Critical couplings of the finite-range well r², from Birman–Schwinger traces

In the continuum in three dimensions, H = −∇² − g v(r) (ħ = 1, mass ½), with v(r) = r² for r < 1 and v = 0 beyond. Bound states with ℓ = 0 appear at couplings g₁ < g₂ < …. Bound the first two from the sums Tₙ = Σⱼ gⱼ⁻ⁿ, then repeat for ℓ = 1 and for ℓ = 2.

Bounds are rounded outwards (lower ones down, upper ones up). Percentages come from the printed numbers.

At zero energy the radial function is f, with f″ + 2f′/r = −g v f and f(0) = 1. It joins 1/r at r = 1 when the Jost function D(g) = f(1) + f′(1) vanishes. In f = Σ(−g)ⁿfₙ, with f₀ = 1, the step from v fₙ to fₙ₊₁ turns r^p into r^(p+2)/((p + 2)(p + 3)). With D = Σ(−g)ⁿdₙ, so that dₙ₊₁ = ∫₀¹ r v fₙ dr:

v f₀ = r²
f₁ = r⁴/20
d₁ = 1/4 = 0.25
v f₁ = r⁶/20
f₂ = r⁸/1440
d₂ = 1/160 = 0.00625
v f₂ = r¹⁰/1440
f₃ = r¹²/224640
d₃ = 1/17280 ≈ 0.00005787037
v f₃ = r¹⁴/224640
f₄ = r¹⁶/61102080
d₄ = 1/3594240 ≈ 2.782229×10⁻⁷

Decimals are shown rounded, and later steps use unrounded values. D is the determinant Π(1 − g/gⱼ) of a positive kernel, so T₁ = d₁, T₂ = d₁T₁ − 2d₂, and so on by Newton's identities:

T₂ = 1/16 − 1/80 = 1/20 = 0.05
T₃ = 1/80 − 1/640 + 1/5760 = 1/90 ≈ 0.01111111
T₄ = 1/360 − 1/3200 + 1/69120 − 1/898560 = 29/11700 ≈ 0.002478632

Positivity means Tₙ^(−1/n) < g₁ < Tₙ₋₁/Tₙ. By Bonferroni's inequalities, the first zero of D cut off at order n is a lower bound for odd n and an upper one for even n. A validated node count gives 4.48175894 < g₁ < 4.48175895, and brackets give each printed bound's relative error, from the middle of that interval.

n | Tₙ^(−1/n) | Tₙ₋₁/Tₙ | zero at order n
1 | 4.00 (11%) | none | 4.00 (11%)
2 | 4.4721 (0.22%) | 5.00 (12%) | 4.509 (0.61%)
3 | 4.48140 (0.0080%) | 4.500 (0.41%) | 4.48119 (0.013%)
4 | 4.481743 (0.00036%) | 4.48276 (0.022%) | 4.4817664 (0.00017%)

Four traces also define a 2×2 Ritz problem, (T₁ − gT₂)(T₃ − gT₄) = (T₂ − gT₃)², or g² − 135g + 585 = 0. Its roots G₁ ≈ 4.48215 and G₂ ≈ 130.52 give g₁ ≤ 4.48215, 2.6 times closer than T₃/T₄, and g₂ ≤ 130.6. Taking G₂⁻⁴ ≈ 3.45×10⁻⁹ out of T₄ gives g₁ ≥ 4.481744, barely above 4.481743. Taking G₁⁻² ≈ 0.049777 out of T₂ gives g₂ ≥ 66.9, which is 8.9% below the node count's g₂ ≈ 73.412.

For ℓ = 1, the divisor is (p + 2)(p + 5) and D = f(1) + f′(1)/3:
v f₀ = r²
f₁ = r⁴/28
d₁ = 1/12 ≈ 0.08333333
v f₁ = r⁶/28
f₂ = r⁸/2464
d₂ = 1/672 ≈ 0.001488095
v f₂ = r¹⁰/2464
f₃ = r¹²/443520
d₃ = 1/88704 ≈ 0.00001127345
d₄ = 1/21288960
T₂ = 1/144 − 1/336 = 1/252 ≈ 0.003968254
T₃ = 1/3024 − 1/8064 + 1/29568 = 1/4158 ≈ 0.0002405002
T₄ = 1/49896 − 1/169344 + 1/1064448 − 1/5322240 = 13/873180 ≈ 0.00001488811
Then g² − 231g + 3465 = 0, so 16.0988 ≤ g₁ ≤ 16.126 and, from T₂, 90 ≤ g₂ ≤ 215.

For ℓ = 2, the divisor is (p + 2)(p + 7) and D = f(1) + f′(1)/5:
v f₀ = r²
f₁ = r⁴/36
d₁ = 1/20 = 0.05
v f₁ = r⁶/36
f₂ = r⁸/3744
d₂ = 1/1440 ≈ 0.0006944444
v f₂ = r¹⁰/3744
f₃ = r¹²/763776
d₃ = 1/224640 ≈ 4.451567×10⁻⁶
d₄ = 1/61102080
T₂ = 1/400 − 1/720 = 1/900 ≈ 0.001111111
T₃ = 1/18000 − 1/28800 + 1/74880 = 1/29250 ≈ 0.00003418803
T₄ = 1/585000 − 1/1296000 + 1/4492800 − 1/15275520 = 49/44752500 ≈ 1.094911×10⁻⁶
Then g² − 351g + 9945 = 0, so 30.914 ≤ g₁ ≤ 31.09 and, from T₂, 114 ≤ g₂ ≤ 320.

In these two cases node counts give g₁ ≈ 16.1010 and 30.933, and g₂ ≈ 104.98 and 139.53, so g₂/g₁ goes from 16.4 to 6.52 and 4.51. Bargmann's 1/T₁ now falls short of g₁ by 25% and 35%, and T₂^(−1/2) by 1.4% and 3.0%. Since 31.09 < 66.9, the first ℓ = 2 level binds before the second ℓ = 0 level.